12 + 4 unequal charges on the sphere S² with the long-range repulsion −r

16 classical particles lie on the unit sphere in ℝ³: 12 of kind A with charge q = 1 and 4 of kind B with charge q = 2. A pair at chord distance r has the energy qq′ times −r. Enclose the lowest total energy E₀.

Bounds are rounded outwards (lower ones down, upper ones up). Unless stated otherwise, gaps come from the printed bounds, and shares of the gap are rounded so that they add up.

With t = x·y = 1 − r²/2, two unit charges have f(t) = −(2 − 2t)^(1/2). The zonal polynomials of S² are P₁ = t, P₂ = (3t² − 1)/2, P₃ = (5t³ − 3t)/2, P₄ = (35t⁴ − 30t² + 3)/8, … By the addition theorem, Σ_ij z_i z_j P_k(t_ij) ≥ 0 for any weights z.

First take z = q. Then any h = Σ c_k P_k ≤ f with c₁, c₂, … ≥ 0 gives E₀ ≥ [400c₀ − 28h(1)]/2, as Σq = 20 and Σq² = 28. That is the Delsarte–Yudin problem for M = 100/7 ≈ 14.286 equal particles. If their low multipoles vanished, a particle's partners would have Σ t^j = M⟨t^j⟩ − 1, with the uniform average ⟨t^j⟩, that is −1, 3.7619, −1, 1.8571, −1, 1.0408, … The best h of degree m touches f at the nodes t of their Gauss or Radau rule, with weights w, and proves 14 Σ w f. The table uses the unrounded t and w.
m | t (w) | f(t) | lower bound
1 | −0.075 (13.29) | −1.466 | −272.77
2 | −1 (3.25), 0.225 (10.03) | −2.000, −1.245 | −266.00
3 | −0.624 (6.37), 0.430 (6.92) | −1.802, −1.068 | −264.081
4 | −1 (1.33), −0.395 (6.34), 0.506 (5.62) | −2.000, −1.671, −0.9942 | −263.712
5 | −0.849 (2.74), −0.251 (5.47), 0.533 (5.07) | −1.923, −1.582, −0.9668 | −263.641

A single h touches f at the same t for all pairs, whatever their charges. Instead give pairs of the kinds a and b their own h_ab = c_ab + Σ G_k[a, b] P_k ≤ f. If the matrices G_k are positive semidefinite, each multipole term T_k = ½ Σ_ij q_i q_j G_k[a_i, a_j] P_k(t_ij) is nonnegative, and E is a constant plus Σ_pairs qq′(f − h_ab) + Σ T_k. A certificate of degree 4, checked in interval arithmetic, is
h_AA = −1.342261 + 0.7795 P₁ + 0.16007 P₂ + 0.05459 P₃ + 0.01628 P₄
h_AB = −1.344876 + 0.76961 P₁ + 0.14808 P₂ + 0.04307 P₃ + 0.00946 P₄
h_BB = −1.348515 + 0.75985 P₁ + 0.137 P₂ + 0.03414 P₃ + 0.0055 P₄
The G_k pass an exact positivity test, with determinants 3.5×10⁻⁶, 1.9×10⁻⁶, 8.7×10⁻⁶, 4.8×10⁻⁸. The constant is qq′c_ab for each pair, less ½q² Σ_k G_k[a, a] for each particle:
E₀ ≥ 66 × (−1.342261) + 96 × (−1.344876) + 24 × (−1.348515) − 6 × 1.01044 − 8 × 0.93649 = −263.616242.

Semidefinite programs give the best certificates. The middle columns are the dual optimum's nearest shell with at least 0.05 partners, as t (partners), and are uncertified.
degree | A around A | A around B | B around B | lower bound | seconds
1 | −0.028 (11) | −0.088 (12) | −0.152 (3) | −272.72 | 0.08
2 | 0.291 (8.74) | 0.203 (8.35) | 0.11 (2.7) | −265.94 | 0.1
4 | 0.613 (4.74) | 0.45 (4.72) | 0.301 (1.99) | −263.616 | 0.3
5 | 0.666 (3.89) | 0.462 (4.47) | 0.293 (2.11) | −263.5145 | 0.3
6 | 0.662 (4.22) | 0.497 (2.99) | 0.317 (2.75) | −263.4931 | 0.3
10 | 0.665 (4.22) | 0.496 (2.81) | 0.332 (2.74) | −263.4871 | 0.5
18 | 0.665 (4.2) | 0.497 (2.8) | 0.333 (2.74) | −263.4867 | 0.8

The best of 800 numerical descents (point group D2) has its nearest pairs in these ranges (up to four in a row).
pairs | t (partners) | energy of all such pairs
A around A | 0.68 to 0.64 (3.33), 0.06 to −0.003 (1.67), −0.07 to −0.08 (1.33), −0.24 (0.33) | −93.2464
A around B | 0.52 to 0.48 (5), −0.12 to −0.18 (3), −0.26 to −0.32 (2), −0.67 (1) | −131.8357
B around B | 0.32 (1), −0.41 (1), −0.91 (1) | −38.3927
So −263.4867 ≤ E₀ ≤ −263.4748. Relative to the correlation energy (the 15.47 saved over random positions), the gap is 1.1% with a single h of degree 5, and with matrices 60% at degree 1, 16% at 2, 0.91% at 4, 0.26% at 5, 0.12% at 6, 0.080% at 10 and 0.077% at 18.

From unrounded values, the last gap comes from f − h on BB pairs (27%), f − h on AA pairs (21%), T₃ (20%), f − h on AB pairs (11%) and other terms, each no larger (21% in all). In the degree-18 certificate, the top eigenvectors of G₁, G₂, …, times the charges, weight a B 1.97, 1.8, 1.47, 0.95 times as much as an A, against the charge ratio 2.